Bound states of a waveguide junction with three leads

· · ↑ · · ·
· A B · C ·
· D E F G H
I J · K · ↓
· L M N · ·
O P Q · · ·
↓ · · · · ·

The lettered columns are 3, 2, 2, 2, 2 and 2 wide, and the rows, from the top, 3, 3, 3, 2 and 2 high. Each arrow continues its row or column to infinity. With hard walls, bound the eigenvalues λₙ of −∇² below the continuum.

Bounds are rounded outwards (lower ones down, upper ones up). Gaps and binding energies come from the printed numbers.

The leads are 2 and 3 wide, so the continuum's edge is π²/9 = 1.096623. Hersch's method gives each shared border its own number p, and adds p∫ψ² over that border to the energy on one side and −p∫ψ² on the other, which changes nothing in total. Each piece then separates into intervals with these Robin coefficients at their ends (∞ at walls), and λ₁ is at least the lowest piece's level. The table gives each interval's two coefficients and its ground state, with rounded constants and coordinates measured within the piece, and adds up the exact levels, each rounded down.

piece | x ends: ground state | y ends: ground state | level ≥
A | (∞, −0.18): sin(0.650x) | (−0.04, ∞): sin(0.497(3−y)) | 0.423 + 0.246 = 0.669
B | (0.18, ∞): sin(0.886(2−x)) | (−0.4, 1.34): sinh(0.344(3−y) + 0.26) | 0.784 − 0.119 = 0.665
C | (∞, ∞): sin(πx/2) | (−1.34, ∞): sinh(1.34(3−y)) | 2.467 − 1.794 = 0.673
D | (∞, −0.1): sin(0.716x) | (0.69, 0.04): sin(0.387y + 0.51) | 0.512 + 0.150 = 0.662
E | (0.1, 0.29): cos(0.419x − 0.23) | (∞, 0.4): sin(0.697y) | 0.175 + 0.486 = 0.661
F | (−0.29, 0.33): sinh(0.272(2−x) + 1.2) | (1.34, ∞): sin(0.857(3−y)) | −0.074 + 0.735 = 0.661
G | (−0.33, 0.54): sinh(0.254(2−x) + 0.51) | (∞, 1.34): sin(0.857y) | −0.065 + 0.735 = 0.670
H | (−0.54, ∞): sinh(0.247(2−x)) | (1.34, ∞): sin(0.857(3−y)) | −0.061 + 0.735 = 0.674
I | (∞, −0.68): sinh(0.654x) | (∞, ∞): sin(πy/3) | −0.428 + 1.096 = 0.668
J | (0.68, ∞): sin(1.07(2−x)) | (0.58, −0.69): cosh(0.692y + 1.2) | 1.142 − 0.479 = 0.663
K | (∞, ∞): sin(πx/2) | (0.21, −1.34): cosh(1.34y + 0.16) | 2.467 − 1.798 = 0.669
L | (∞, 0.6): sin(1.05x) | (0.07, −0.58): cosh(0.653y + 0.11) | 1.093 − 0.427 = 0.666
M | (−0.6, 0.3): cosh(0.635(2−x) + 0.51) | (0.56, ∞): sin(1.03(2−y)) | −0.404 + 1.068 = 0.664
N | (−0.3, ∞): sin(0.526(2−x)) | (∞, −0.21): sin(0.623y) | 0.277 + 0.387 = 0.664
O | (∞, −0.7): sinh(0.676x) | (0.66, ∞): sin(1.06(2−y)) | −0.458 + 1.130 = 0.672
P | (0.7, −0.15): sin(0.351x + 0.46) | (∞, −0.07): sin(0.738y) | 0.123 + 0.544 = 0.667
Q | (0.15, ∞): sin(0.871(2−x)) | (∞, −0.56): sinh(0.304y) | 0.758 − 0.093 = 0.665

The lead at O, with p = −0.66, has π²/9 − 0.66² ≥ 0.661 and the leads at B and H, with p = −1.34, have π²/4 − 1.34² ≥ 0.671. So λ₁ ≥ 0.661.

Cutting off a lead 1.5 widths down with a Robin wall of coefficient κ leaves a tail that costs at least its threshold minus κ². So λₙ is at least the smaller of that and the cut region's n-th level, which finite elements bound by Lehmann–Goerisch. The same functions, with tails that decay at the rate κ, give upper bounds. Binding is the edge minus the upper bound.

n | widest lead's κ | lower | upper | binding/edge | gap/binding
1 | 0.5914 | 0.746681 | 0.746694 | 31.9% | 0.0037%
2 | 0.2214 | 1.04750 | 1.04757 | 4.47% | 0.14%
3 | 0.2084 | 1.05309 | 1.05315 | 3.96% | 0.14%

Neumann cuts at the arrows' tails (Robin ones in narrower leads) leave level 4 at or above 1.307, so exactly three levels lie below the edge. The maps give the trial probabilities in percent (uncertified), with the sign of ψ, or ± where both signs matter.

n = 1, with under 1% in the leads:
 · 14 18  · <1  ·
 · 21 36  9  2 <1
<1 <1  · <1  ·  ·
 · <1 <1 <1  ·  ·
<1 <1 <1  ·  ·  ·

n = 2, with under 1% in the leads:
  ·  −5  −5   ·  +2   ·
  ·  −3  ±3 +28 +40 +10
 <1  <1   ·  +1   ·   ·
  ·  −1  −1  <1   ·   ·
 <1  −1  <1   ·   ·   ·

n = 3, with 3% in the leads:
  ·  <1  <1   ·  <1   ·
  ·  <1  <1  +1  +1  <1
 +1  +3   ·  <1   ·   ·
  · +25 +23  +1   ·   ·
 +3 +22 +17   ·   ·   ·